Partition function of an Ising antiferromagnet on four fused hexagons

Spins σ = ±1 on sites a to p have H = −ΣJσσ′ over 19 bonds.
J = −1: ab, af, bc, cd, ch, de, ej, fg, gh, gl, hi, ij, in, jk, kp, lm, mn, no, op
Bound ln Z at kT = 2.

Bounds are rounded outwards (lower ones down, upper ones up), and the gaps between them come from the printed numbers.

As a trial state, keep only the tree ab, af, ch, de, ej, fg, gh, hi, ij, in, jk, kp, lm, mn, no. Correlations multiply along it, with t = tanh(1/2) = 0.4621, so the other bonds' J⟨σσ⟩ are: bc via afgh, t⁵; cd via hije, t⁵; gl via hinm, t⁵; op via nijk, t⁵. Gibbs–Bogoliubov adds (4t⁵)/T to 16 ln 2 + 15 ln cosh(1/2), so ln Z ≥ 12.934. Retuning the tree's correlations gives 12.942, with hi moving most, to −0.51.

If a random tree contains each bond with probability ρ, then H is the mean of tree models with couplings J/ρ, and convexity bounds ln Z from above. With the two trees
ab, af, bc, cd, de, ej, fg, gh, hi, jk, kp, lm, mn, no, op
ab, bc, ch, de, ej, fg, gh, gl, ij, in, kp, lm, mn, no, op
equally likely, ln Z ≤ 16 ln 2 + 11 ln cosh(1/2) + 4 ln cosh(1) ≤ 14.147. Over all 1,092 spanning trees, ρ is the effective resistance: 194/273 on ch, gh, ij, in; 5/7 on hi; 74/91 on cd, de, ej, gl, lm, mn; 32/39 on ab, af, bc, fg, jk, kp, no, op. That gives 13.925.

Any n sites can hold Σρ ≤ n − 1, and within that limit the best ρ evens out |J|/ρ. The densest part is the whole graph, with Σ|J| = 19 for 15 tree bonds. So ln Z ≤ 16 ln 2 + 15 ln cosh(19/30) ≤ 13.917, whatever the signs.

Splitting Z by the relative signs of some spins merges them into one, which feels the sum of their fields. Each line bounds one branch's ln Z with its own best ρ, after any constant ΣJσσ′/T among the merged spins.
b = d: field −a − 2c − e; 15 ln 2 + ln cosh(1) + 13 ln cosh(17/26) ≤ 13.432
b = −d: field −a + e; 15 ln 2 + 13 ln cosh(8/13) + ln cosh(1/2) ≤ 12.838
b = d = a: field −2c − e − f; −1/2 + 14 ln 2 + ln cosh(1) + 12 ln cosh(2/3) ≤ 12.128
b = d = −a: field −2c − e + f; 1/2 + 14 ln 2 + ln cosh(1) + 12 ln cosh(2/3) ≤ 13.128
b = −d = a: field e − f; −1/2 + 14 ln 2 + 12 ln cosh(5/8) + ln cosh(1/2) ≤ 11.530
b = −d = −a: field e + f; 1/2 + 14 ln 2 + 12 ln cosh(5/8) + ln cosh(1/2) ≤ 12.530
b = d = a = e: field −2c − f − j; −1 + 13 ln 2 + ln cosh(1) + 5 ln cosh(7/10) + 6 ln cosh(2/3) ≤ 10.826
b = d = a = −e: field −2c − f + j; 13 ln 2 + ln cosh(1) + 5 ln cosh(7/10) + 6 ln cosh(2/3) ≤ 11.826
b = d = −a = e: field −2c + f − j; 13 ln 2 + ln cosh(1) + 5 ln cosh(7/10) + 6 ln cosh(2/3) ≤ 11.826
b = d = −a = −e: field −2c + f + j; 1 + 13 ln 2 + ln cosh(1) + 5 ln cosh(7/10) + 6 ln cosh(2/3) ≤ 12.826
b = −d = a = e: field −f − j; 13 ln 2 + 11 ln cosh(7/11) + ln cosh(1/2) ≤ 11.223
b = −d = a = −e: field −f + j; −1 + 13 ln 2 + 11 ln cosh(7/11) + ln cosh(1/2) ≤ 10.223
b = −d = −a = e: field f − j; 1 + 13 ln 2 + 11 ln cosh(7/11) + ln cosh(1/2) ≤ 12.223
b = −d = −a = −e: field f + j; 13 ln 2 + 11 ln cosh(7/11) + ln cosh(1/2) ≤ 11.223
The table sums Z over these branches and those of further splits, giving each its own retuned tree for the lower bound. The spins are picked greedily for the upper bound, in an untimed search. Gaps are relative to ln Z − 16 ln 2, which by enumeration is 2.323.
spins merged | ln Z ≥ | ln Z ≤ | gap | time
bd | 12.992 | 13.872 | 38% | 0.1 s
bda | 13.004 | 13.880 | 38% | 0.3 s
bdae | 13.014 | 13.889 | 38% | 0.5 s
bdaek | 13.067 | 13.848 | 34% | 0.9 s
bdaekp | 13.081 | 13.861 | 34% | 2 s
bdaekpf | 13.115 | 13.879 | 33% | 3 s
bdaekpfh | 13.257 | 13.756 | 21% | 4 s

Of four rings of 6 bonds, none is frustrated. Enumeration gives the levels −19 (×2), −15 (×36), −13 (×118), −11 (×436), … and ln Z = 13.413. Bethe's choice ρ = 1 gives 13.373. At other temperatures, without branching, ln Z is bounded as follows.
T | tree ≥ | exact | reweighted ≤
8 | 11.20 | 11.24 | 11.28
4 | 11.55 | 11.68 | 11.84
1 | 19.90 | 20.16 | 20.84
1/2 | 38.69 | 38.70 | 38.79